The third electron miniband of a CdZnSe/ZnSe superlattice with eight layers in 23.2 nm

At zero in-plane momentum, an electron's envelope u(z) has H = −(d/dz) p (d/dz) + V, with p = (38.1/m) meV nm² for a relative mass m. These model layers repeat without end:

layer | material | d (nm) | V (meV) | m
1 | ZnSe | 1.2 | 250 | 0.16
2 | Cd0.3Zn0.7Se | 5 | 0 | 0.14
3 | ZnSe | 1 | 250 | 0.16
4 | Cd0.3Zn0.7Se | 4 | 0 | 0.14
5 | ZnSe | 2 | 250 | 0.16
6 | Cd0.3Zn0.7Se | 4 | 0 | 0.14
7 | ZnSe | 2 | 250 | 0.16
8 | Cd0.3Zn0.7Se | 4 | 0 | 0.14

Enclose miniband 3 for all Bloch vectors, in meV.

All bounds are rounded outwards (lower ones down, upper ones up). Widths, gaps and percentages come from the printed bounds.

A free (Neumann) cut lets u jump, so it can only lower the levels. A hard (Dirichlet) one forces u = 0, and can only raise them. Neither leaves any dependence on the Bloch vector. Cutting all eight interfaces leaves boxes with levels V + p(jπ/d)², from j = 0 if free and j = 1 if hard. Here p ≈ 238.1, 272.14, 238.1, 272.14, 238.1, 272.14, 238.1, 272.14 and pπ²/d² ≈ 1632, 107.4, 2350, 167.9, 587.5, 167.9, 587.5, 167.9. Rounded outwards, the free levels start 0, 0, 0, 0 and the hard ones 108, 168, 168, 168.

Cutting through the middles of layers 1, 3, 5 and 7 leaves four wells.

between layers | lowest free levels ≥ | lowest hard levels ≤
1 and 3 | 32.3, 146.8 | 71.4, 286.1
3 and 5 | 46.7, 201.0 | 92.6
5 and 7 | 55.2 | 82.0, 326.2
7 and 1 | 49.1, 202.2 | 89.8, 358.3

Sorted, these put miniband 3 in [49.1, 89.8] and miniband 4 above 55.2, which doesn't separate them.

Each level is certified by a count. A layer's solution with end values u and w gives ⟨H − E⟩ = a(u² + w²) − 2buw, where q = √(|E − V|/p), a = pq cot qd and b = pq/sin qd (hyperbolic if E < V). Adding these forms gives an exact Schur complement, a cyclic matrix in which neighbouring interfaces couple by −b (the last by +b if u is antiperiodic). So the levels below E number Σ ⌊qd/π⌋, over layers with E > V, plus that matrix's negative pivots (Wittrick–Williams).

By Floquet theory the bottom of miniband 3 is the third periodic level. At E = 63.8, with p and q unrounded in the later columns:

layer | E − V | q | qd | a | b
1 | −186.2 | 0.8843 | 1.061 | 267.87 | 165.57
2 | 63.8 | 0.4842 | 2.421 | −150.04 | 199.68
3 | −186.2 | 0.8843 | 0.884 | 297.18 | 209.71
4 | 63.8 | 0.4842 | 1.937 | −50.49 | 141.11
5 | −186.2 | 0.8843 | 1.769 | 223.19 | 73.99
6 | 63.8 | 0.4842 | 1.937 | −50.49 | 141.11
7 | −186.2 | 0.8843 | 1.769 | 223.19 | 73.99
8 | 63.8 | 0.4842 | 1.937 | −50.49 | 141.11

From the interface before layer 1, the diagonal is 217.38, 117.83, 147.14, 246.69, 172.70, 172.70, 172.70, 172.70 and the corner entry −141.11. These rounded entries have pivots 217, −8.3, 4964, 238, 89.0, 111, −6.4, 2.8, of the same signs as the exact ones, so the count is 0 + 2 = 2 and the bottom is above 63.8.

The top of miniband 3 is the third antiperiodic level. At E = 74.8:

layer | E − V | q | qd | a | b
1 | −175.2 | 0.8578 | 1.029 | 264.02 | 167.29
2 | 74.8 | 0.5243 | 2.621 | −249.04 | 287.01
3 | −175.2 | 0.8578 | 0.858 | 293.85 | 211.25
4 | 74.8 | 0.5243 | 2.097 | −82.88 | 165.00
5 | −175.2 | 0.8578 | 1.716 | 217.91 | 75.94
6 | 74.8 | 0.5243 | 2.097 | −82.88 | 165.00
7 | −175.2 | 0.8578 | 1.716 | 217.91 | 75.94
8 | 74.8 | 0.5243 | 2.097 | −82.88 | 165.00

From the interface before layer 1, the diagonal is 181.14, 14.98, 44.81, 210.97, 135.03, 135.03, 135.03, 135.03 and the corner entry 165.00. These rounded entries have pivots 181, −140, 635, 141, −58.4, 234, 18.5, −3.7, of the same signs as the exact ones, so the count is 0 + 3 = 3 and the top is below 74.8.

Bisecting on the same count gives the levels for each choice of cut:

cut at | bottom ≥ | top ≤ | excess over the last row's width | time
every interface | 0 | 168 | 1438% | –
every barrier | 49.1 | 89.8 | 273% | 0.3 s
middle of layer 1 only | 63.7 | 78.0 | 31% | 0.2 s on average
middle of layer 2 only | 62.92 | 74.78 | 8.6% | –
middle of layer 3 only | 62.7 | 77.5 | 36% | –
middle of layer 4 only | 63.74 | 75.53 | 8.0% | –
middle of layer 5 only | 63.73 | 75.52 | 8.0% | –
middle of layer 6 only | 62.9 | 78.0 | 38% | –
middle of layer 7 only | 62.7 | 75.1 | 14% | –
middle of layer 8 only | 63.3 | 76.4 | 20% | –
no cut | 63.84 | 74.76 | – | 52 ms

The free cut in layer 7 loses about 1.1 at the bottom. Adding γu² just after it and subtracting γu² just before it changes nothing in the uncut crystal, but makes the bound 63.83 at γ = 650, 63.84 at γ = 1300 and 63.83 at γ = 2600 meV nm. These γ are chosen from the uncut crystal's edge state, as about half, once and twice its p(du/dz)/u ≈ 1292 there.

With no cut, the bottom is also at most 63.85 and the top at least 74.75, so the width lies in [10.90, 10.92]. Miniband 2 ends in [62.71, 62.72], so the gap below lies in [1.12, 1.14]. Miniband 4 starts in [77.95, 77.96], so the gap above lies in [3.19, 3.21].